Which of P, Q, G, T1 and T2 are needed: 10 electrons in 8 orbitals of the molecule [BeH][GeH]=[O] with its Ge–O bond stretched to 2.40 Å

The molecule BeGeH₂O (SMILES [BeH][GeH]=[O]), with its Ge–O bond stretched from 1.59 to 2.40 Å. It lies in the xy plane. Bond lengths in Å: Ge–H5 1.60. We keep 10 electrons in 8 localized RHF/def2-SVP orbitals, and freeze the other 36. Filled in the mean field: 1 = σ(Ge–O), 2 = s(O), 3 = σ(Ge–H5), 4 = p(O), 5 = pz(O). Empty: 6 = pz(Ge), 7 = σ*(Ge–H5), 8 = σ*(Ge–O).

H = Σ h_pq E_pq + ½ Σ (pq|rs)(E_pq E_rs − δ_qr E_ps), where E_pq = a_p†a_q + b_p†b_q, and a and b annihilate up and down electrons. Our bounds are for this finite model, defined by these rounded integrals, with h_pq = h_qp, (pq|rs) = (qp|rs) = (rs|pq) and all others zero. Repulsion integrals under 12 were replaced by their mean field. All energies are in millihartree.
h11 = −3522, h22 = −5543, h33 = −2616, h44 = −4908, h55 = −4866, h66 = −2450, h77 = −2183, h88 = −4487, h12 = −215, h13 = 19, h14 = 1, h17 = −73, h18 = 832, h23 = 25, h28 = 107, h34 = 11, h37 = −110, h38 = −281, h47 = −184, h56 = 341, h78 = −60
(11|11) = 432, (11|22) = 360, (11|33) = 267, (11|44) = 355, (11|55) = 356, (11|66) = 331, (11|77) = 298, (11|88) = 392, (22|22) = 785, (22|33) = 171, (22|44) = 743, (22|55) = 736, (22|66) = 213, (22|77) = 189, (22|88) = 653, (33|33) = 530, (33|44) = 174, (33|55) = 174, (33|66) = 301, (33|77) = 464, (33|88) = 210, (44|44) = 764, (44|55) = 682, (44|66) = 214, (44|77) = 193, (44|88) = 612, (55|55) = 749, (55|66) = 219, (55|77) = 192, (55|88) = 607, (66|66) = 367, (66|77) = 313, (66|88) = 252, (77|77) = 448, (77|88) = 229, (88|88) = 616
(12|12) = 28, (13|13) = 16, (15|15) = 12, (16|16) = 48, (17|17) = 28, (18|18) = 102, (24|24) = 149, (25|25) = 147, (28|28) = 119, (36|36) = 16, (37|37) = 114, (45|45) = 37, (48|48) = 31, (56|56) = 16, (58|58) = 31, (67|67) = 20
(11|12) = 20, (11|18) = 17, (11|28) = −45, (11|37) = 47, (11|38) = 16, (22|13) = −28, (22|18) = −184, (22|28) = 22, (22|37) = 20, (22|38) = 53, (22|47) = 47, (22|56) = −82, (33|13) = 43, (33|17) = 36, (33|18) = 42, (33|28) = −20, (33|37) = −87, (33|38) = −24, (33|47) = −12, (33|56) = 14, (33|78) = 25, (44|12) = 20, (44|13) = −25, (44|18) = −164, (44|37) = 20, (44|38) = 49, (44|47) = 47, (44|56) = −73, (55|12) = 20, (55|13) = −25, (55|18) = −161, (55|37) = 20, (55|38) = 48, (55|47) = 40, (55|56) = −83, (66|13) = 15, (66|17) = 12, (66|18) = 52, (66|28) = −25, (66|37) = 42, (66|56) = 18, (77|13) = 28, (77|17) = 22, (77|18) = 48, (77|28) = −23, (77|37) = −68, (77|38) = −19, (77|47) = −12, (77|56) = 14, (77|78) = 17, (88|12) = 22, (88|13) = −21, (88|18) = −140, (88|28) = −22, (88|37) = 27, (88|38) = 45, (88|47) = 32, (88|56) = −56
(12|28) = −55, (13|17) = 18, (13|18) = 14, (14|24) = 12, (14|48) = −15, (15|25) = 12, (15|58) = −15, (16|36) = 12, (16|67) = 14, (16|68) = 20, (17|78) = 14, (18|37) = 12, (18|38) = −19, (18|47) = −18, (18|56) = 33, (23|28) = 13, (24|27) = 14, (25|26) = −24, (36|67) = 16, (37|38) = 12, (37|78) = −14

We want the energy E of the lowest singlet to within 3. In which order should the standard conditions be added, and which make others redundant? The variational 2-RDM (two-electron reduced density matrix) lower bound, or bootstrap, is a semidefinite program. Its unknowns are the one- and two-body moments (expectation values), and it minimizes ⟨H⟩ under conditions that the true state meets. The moments that it finds, the minimizer, need not be those of any state. They can be taken real, and averaged over spin rotations and the changes of orbitals' signs that leave H unchanged. They obey the sum rules ⟨N⟩ = 10, ⟨E_pq N⟩ = 10⟨E_pq⟩ and ⟨S²⟩ = 0, with ⟨b_p†a_q S₊⟩ = 0 since S₊ = Σ a_p†b_p annihilates a singlet. The usual conditions are ⟨O†O⟩ ≥ 0 for every O that removes two electrons (the P condition), adds two (Q) or moves one (G), and each splits into a singlet and a triplet block by the spin of O. We start with P alone. We leave aside doublet T2, which is by far the largest block. At each step we try several further conditions, and keep the cheapest that meets the target, or else the cheapest that gains at least three quarters as much as the best.

For orbital 1, say, α1 = a1†a1, β1 = b1†b1, α1′ = 1 − α1, n1 = E11, m1 = 2 − n1, S1 is its spin, and z1 and s1 project on zero and single occupation. A configuration lists the number of electrons in each orbital. The upper bound comes from a trial state, here the lowest singlet eigenvector, at −24442.881. Its main configurations, with their weights rounded down, are 22222000 44.4%, 22221100 24.3%, 12221101 20.4%, 22121101 2.9%, 12222001 2.7%, 02222002 0.69%. Numbers are computed in floating point unless they are called proved. Proved bounds are rounded outwards. Unproved energies and gains can be off by 1 in their last digit, as we round them so that they add up. Working uses the printed numbers, an expectation value given without working uses the unrounded moments, and a 0 may be a small number rounded.

Step 1. P alone gives −33556.078, which leaves a gap of 9113.197. We show a few of the moments, rounded, in units of 10⁻³. We mostly pick ones that differ a lot from the trial state's, or that a test below depends on.
moment | meaning | trial state | minimizer
m2 | holes in s(O) | 8 | −2962
z2 | s(O) empty | 1 | −3961
m2m3 | holes in s(O) times holes in σ(Ge–H5) | 0 | 25492
m2m4 | holes in s(O) times holes in p(O) | 0 | −5924
S2·S3 | spin correlation of s(O) and σ(Ge–H5) | 0 | −3361
E21 | an electron from σ(Ge–O) to s(O) | 37 | 326
E31 | an electron from σ(Ge–O) to σ(Ge–H5) | 94 | 1402
Against the trial state, the minimizer changes the terms of H that move no electrons by −8518.56. Among the others, it saves most on moving an electron from σ(Ge–O) to σ(Ge–H5) (−650.46).

To find the numbered tests, we scan thousands of simple inequalities at the minimizer, and pick a few that it breaks, favouring short ones with a large estimated gain.

(1) This tests a diagonal element of Q on s(O) and p(O), with u = b2†b4†.
⟨u†u⟩ = ⟨β2′β4′⟩ = −1481, which is impossible. The trial state gives 0.

(2) This tests a diagonal element of G on s(O), with u = α2′.
⟨u†u⟩ = ⟨α2′⟩ = −1481, which is impossible. The trial state gives 3.9.

Erdahl's T1 condition is ⟨O†O + OO†⟩ ≥ 0 for any sum O of products of three annihilators. The three-body terms cancel. T2 is like T1, but for products of a creator followed by two annihilators. Doublet or quartet limits O to that spin.
A condition's cost is its number of Lagrange multipliers: one for an equation or inequality, and r(r + 1)/2 for each spin block with r rows, which makes 6304 for P, Q and G. Its least eigenvalue is that of its matrix at the current minimizer, in the moments' units, with a row for each distinct product of operators. Its gain is the rise in the bound when we add it and solve again.
condition | cost | least eigenvalue | gain
singlet Q | 666 | −3986 | 5724.676
triplet Q | 406 | −1500 | 5903.442
singlet G | 2080 | −19942 | 8987.905
triplet G | 2080 | −9971 | 5899.351
doublet T1 | 14196 | −3993 | 6116.480
quartet T1 | 1596 | −1500 | 4739.872
quartet T2 | 25200 | −9971 | 7796.381
We keep singlet G, and the gap falls to 125.292.

Step 2.
moment | meaning | trial state | minimizer
m4 | holes in p(O) | 9 | 375
S4·S5 | spin correlation of p(O) and pz(O) | 0 | −188
E52² | a pair from s(O) to pz(O) | 4 | −205
E54² | a pair from p(O) to pz(O) | 3 | −676
E82² | a pair from s(O) to σ*(Ge–O) | −50 | −327
With K = n6 + n7 + n8 electrons excited, ⟨K(K − 1)⟩/⟨K⟩ would be 1 for double excitations alone. It is 0.74 in the trial state and 1.24 in the minimizer, whose excitations come in larger bunches.

T2′ extends T2 by letting each of its two squares add its own single annihilators, on any of the same orbitals, to O.
(3) This tests the amplitude for moving a pair from p(O) to pz(O) with the T2′ operators u = b2†a4b4, v = b2†a5b5 and w = β2′a2, writing (u,v) for ⟨u†v + vu†⟩.
(u,u) = ⟨β2′α4β4 + β2α4′β4′⟩ = ⟨β2′ − β2′α4′ − β2′β4′ + α4′β4′⟩ = 27 − 17 − 0 + (−101) = −91, which is already impossible
(v,v) = ⟨β2′α5β5 + β2α5′β5′⟩ = ⟨β2′ − β2′α5′ − β2′β5′ + α5′β5′⟩ = 27 − 21 − 2 + (−80) = −76, which is already impossible
(w,w) = ⟨α2β2′ + α2′β2′⟩ = ⟨β2′⟩ = 27
(u,v) = ⟨a5†b5†b4a4⟩ = −338
(u,w) = ⟨a4†b4†b2a2⟩ = −87
(v,w) = ⟨a5†b5†b2a2⟩ = −103
For O = 2u + 2v + w, (O,O) = 4(−91) + 4(−76) + 27 + 8(−338) + 4(−87) + 4(−103) = −4105, which is impossible. The trial state gives 85.

(4) This tests the amplitude for moving a pair from p(O) to pz(O) with the T1 operators u = a4b4a7, v = a5b5a7 and w = a1b1a7.
(u,u) = ⟨α4β4α7 + α4′β4′α7′⟩ = ⟨α7 + α4′β4′ − α4′α7 − β4′α7⟩ = 29 + (−101) − 17 − 3 = −92, which is already impossible
(v,v) = ⟨α5β5α7 + α5′β5′α7′⟩ = ⟨α7 + α5′β5′ − α5′α7 − β5′α7⟩ = 29 + (−80) − 8 − 13 = −72, which is already impossible
(w,w) = ⟨α1β1α7 + α1′β1′α7′⟩ = ⟨α7 + α1′β1′ − α1′α7 − β1′α7⟩ = 29 + 10 − 10 − 16 = 13
(u,v) = ⟨a5†b5†b4a4⟩ = −338
(u,w) = ⟨a4†b4†b1a1⟩ = 176
(v,w) = ⟨a5†b5†b1a1⟩ = −27
For O = 2u + 2v − w, (O,O) = 4(−92) + 4(−72) + 13 + 8(−338) − 4(176) − 4(−27) = −3943, which is impossible. The trial state gives 109.

condition | cost | least eigenvalue | gain
singlet Q | 666 | −511 | 94.014
triplet Q | 406 | −52 | 15.626
triplet G | 2080 | −269 | 41.492
doublet T1 | 14196 | −504 | 88.096
quartet T1 | 1596 | −57 | 14.088
quartet T2 | 25200 | −444 | 89.546
The last addition has cut the gain of triplet Q from 5903.442 to 15.626. We keep singlet Q, and the gap falls to 31.278.

Step 3.
moment | meaning | trial state | minimizer
m4 | holes in p(O) | 9 | 59
z5 | pz(O) empty | 7 | 10
m1m3 | holes in σ(Ge–O) times holes in σ(Ge–H5) | 9 | 82
m4m5 | holes in p(O) times holes in pz(O) | 1 | −38
E81² | a pair from σ(Ge–O) to σ*(Ge–O) | −159 | −283
⟨K(K − 1)⟩/⟨K⟩ is 1.13, against 0.74 in the trial state.

(5) X = m4 + m5, or 4 less the electrons in p(O) and pz(O), takes integer values, so X² ≥ X.
⟨X⟩ = ⟨m4 + m5⟩ = 59 + 477 = 536
⟨X²⟩ = ⟨m4 + m5 + 2 z4 + 2 z5 + 2 m4m5⟩ = 59 + 477 + 2(8) + 2(10) + 2(−38) = 496
⟨½X(X − 1)⟩ = ½(496) − ½(536) = −20, which is impossible. The trial state gives 9.4.

(6) This tests the spins and occupations of p(O) and pz(O) with the Q operators u = a4†b5† and v = b4†a5†.
⟨u†u⟩ = ⟨α4′β5′⟩ = −6, which is already impossible
⟨v†v⟩ = ⟨β4′α5′⟩ = −6, which is already impossible
⟨u†v⟩ = ⟨−a4†b5†b4a5⟩ = −7
For O = u + v, ⟨O†O⟩ = −6 + (−6) + 2(−7) = −26, which is impossible. The trial state gives 0.3.

condition | cost | least eigenvalue | gain
triplet Q | 406 | −14 | 4.207
triplet G | 2080 | −40 | 7.560
doublet T1 | 14196 | −53 | 16.689
quartet T1 | 1596 | −18 | 6.130
quartet T2 | 25200 | −52 | 18.349
We keep doublet T1, and the gap falls to 14.589.

Step 4. The unit is now 10⁻⁴.
moment | meaning | trial state | minimizer
m4 | holes in p(O) | 86 | 328
z2 | s(O) empty | 12 | 31
m3n8 | holes in σ(Ge–H5) times electrons in σ*(Ge–O) | 500 | 1074
m4m5 | holes in p(O) times holes in pz(O) | 6 | −136
E81 | an electron from σ(Ge–O) to σ*(Ge–O) | −4119 | −4030
Against the trial state, the minimizer changes the terms of H that move no electrons by +14.43. Among the others, it saves most on moving an electron from σ(Ge–O) to σ*(Ge–O) (−5.01), then a pair from σ(Ge–O) to σ*(Ge–O) (−4.19), then a pair from s(O) to σ*(Ge–O) (−3.41).
⟨K(K − 1)⟩/⟨K⟩ is 0.88, against 0.74 in the trial state.

(7) This tests a diagonal element of Q on p(O) and pz(O), with u = a4†b5†.
⟨u†u⟩ = ⟨α4′β5′⟩ = −22, which is impossible. The trial state gives 1.6.

(8) The spin of s(O) can't pair fully with pz(O) and σ*(Ge–O) at once. They have spin j ≤ 1, and its product with a spin ½ is at least −(j + 1)/2. So S2·(S5 + S8) ≥ −s2.
⟨s2 + S2·S5 + S2·S8⟩ = 35 + (−12) + (−42) = −19, which is impossible. The trial state gives 9.7.

condition | cost | least eigenvalue | gain
triplet Q | 406 | −49 | 0.847
triplet G | 2080 | −41 | 1.222
quartet T1 | 1596 | −27 | 0.283
quartet T2 | 25200 | −67 | 2.952
We keep quartet T2, and the gap falls to 11.637.

In one more step we solve with 3 conditions, but the one that we would keep narrows the gap by only 2%. We stop without it.

The bound falls short of the target.

We are left with singlet P, triplet P, singlet G, singlet Q, doublet T1 and quartet T2, which cost 43214 and leave 11.637. For comparison, P, Q and G leave 21.144, and all nine blocks leave 11.316. Adding all of T2′ to those, at a cost of 164856, would leave 4.317.

For the conditions that we kept, the Lagrange multipliers write H as a constant plus terms with nonnegative expectation values (a sum-of-squares certificate, too long to print). Rounding them and the trial state, checking in exact arithmetic and rounding the result outwards proves −24454.519 ≤ E ≤ −24442.881.
Evaluating the certificate in the trial state shows where the remaining gap is, rounded so as to add up: 0.254 in singlet P, 5.887 in singlet G, 1.257 in singlet Q, 2.080 in doublet T1 and 2.159 in quartet T2. The other condition has under 0.001.